Quantum Max Cut on a graph with 10 vertices and 15 edges

On 10 qubits, hᵢⱼ = (1 − SWAPᵢⱼ)/2 projects on a singlet. Bound the top eigenvalue λ of Σ hᵢⱼ over the 15 edges 1–2, 1–3, 2–3, 2–8, 3–4, 3–7, 4–5, 4–6, 5–6, 6–7, 6–9, 7–8, 8–9, 8–10, 9–10.

Bounds are rounded outwards (lower ones down, upper ones up). Percentages come from the printed bounds, and the share of λ that the matching achieves is rounded down.

Any state's score bounds λ from below. A maximum cut, {1,2,4,5,7,9,10} | {3,6,8}, misses 1–2, 4–5, 9–10, and scores 12/2 as a product state. Singlets on the matching 1–2, 3–7, 4–5, 6–9, 8–10 leave 1/4 on the other edges, and score 5 + 10/4 = 7.5.

From above, a star of d edges has Σh ≤ (d+1)/2, so the positive parts of 2⟨h⟩ − 1 form a fractional matching. Its dual, yᵢ + yⱼ ≥ 1 with y = 1/2 on every vertex, gives λ ≤ (15 + 5)/2 = 10.

Squares of Hermitian operators are nonnegative, and expand by h² = h and {hᵢⱼ, hᵢₖ} = (hᵢⱼ + hᵢₖ − hⱼₖ)/2. Images are under the 3 symmetries generated by (1 5 10)(2 4 9)(3 6 8).
  (10 − 6(h₁,₂ + h₂,₈) − 3h₂,₃)² = 100 − 57(h₁,₂ + h₂,₈) − 33h₂,₃ − 9(h₁,₃ + h₃,₈) − 18h₁,₈, weight 1, 3 images
  (8 − 2h₁,₃ − h₂,₃ − 5h₃,₄ − 4h₃,₇)² = 64 − 18h₁,₃ − 9.5h₂,₃ − 37.5h₃,₄ − 32h₃,₇ − h₁,₂ − 5h₁,₄ − 4h₁,₇ − 2.5h₂,₄ − 2h₂,₇ − 10h₄,₇, weight 3, 3 images
  (2 − (h₃,₇ + h₆,₇ + h₇,₈))² = 4 − 2(h₃,₇ + h₆,₇ + h₇,₈) − 0.5(h₃,₆ + h₃,₈ + h₆,₈), weight 37
  (3 − 2(h₁,₂ + h₁,₃ + h₂,₃))² = 9 − 6(h₁,₂ + h₁,₃ + h₂,₃), weight 18, 3 images
The weighted sum is ≥ 0, with constant 3×100 + 3×3×64 + 37×4 + 3×18×9 = 1510. Dropping non-edges, each coefficient of −h should reach 170:
  1–2, 4–5, 9–10: 57 + 3×1 + 18×6 = 168, short by 2 each
  1–3, 5–6, 8–10: 9 + 3×18 + 18×6 = 171
  2–3, 4–6, 8–9: 33 + 3×9.5 + 18×6 = 169.5, short by 0.5 each
  2–8, 3–4, 6–9: 57 + 3×37.5 = 169.5, short by 0.5 each
  3–7, 6–7, 7–8: 3×32 + 37×2 = 170
Since h ≤ 1, λ ≤ (1510 + 9)/170 < 8.9353.

Diagonalization certifies 8.09330 ≤ λ ≤ 8.09331. Measured from the lower end, the stars are 24% off and these squares 10%. At level k of a hierarchy, a semidefinite program finds the best sum of squares of degree-k polynomials in Paulis or swaps:
  Pauli level 1 (15 moments): λ ≤ 11.3901, 41% off
  swap level 1 (225 moments): λ ≤ 8.3720, 3.4% off
  Pauli level 2 (225 moments, 0.1 s): λ ≤ 8.2278, 1.7% off
  swap level 1 plus products of two edges (753 moments, 1 s): λ ≤ 8.09375, 0.0056% off

Uncertified ⟨h⟩ at swap level 1 (in brackets, one of several top eigenstates, symmetrized), for one edge of each symmetry class: 0.65 (0.65) on 1–2, 0.40 (0.35) on 1–3, 0.42 (0.41) on 2–3, 0.70 (0.67) on 2–8, 0.64 (0.61) on 3–7. The relaxation puts 4.010 on the 10 pairs within {1,2,3,7,8}, where a total spin ≥ 1/2 allows (5 − 1)(5 + 3)/8 = 4. That constraint with its symmetry images gains almost nothing.

Total spin 5 scores 0. For each lower total spin S, the top eigenvalue, and its bound from swap level 1 with ⟨hS²⟩ = S(S+1)⟨h⟩ imposed:
  S = 4, irrep [9,1], dimension 10 − 1 = 9: x/2 ≈ 3.107, where x³ − 12x² + 44x − 50 = 0; bound 3.108
  S = 3, irrep [8,2], dimension 45 − 10 = 35: 5.622; bound 5.759
  S = 2, irrep [7,3], dimension 120 − 45 = 75: 7.467; bound 7.568
  S = 1, irrep [6,4], dimension 210 − 120 = 90: 7.938; bound 8.265
  S = 0, irrep [5,5], dimension 252 − 210 = 42: 8.093; bound 8.313
Only S = 0 and 1 have bounds reaching λ.

By the printed squares alone, the matching achieves 7.5/8.9353 ≥ 83.9% of λ.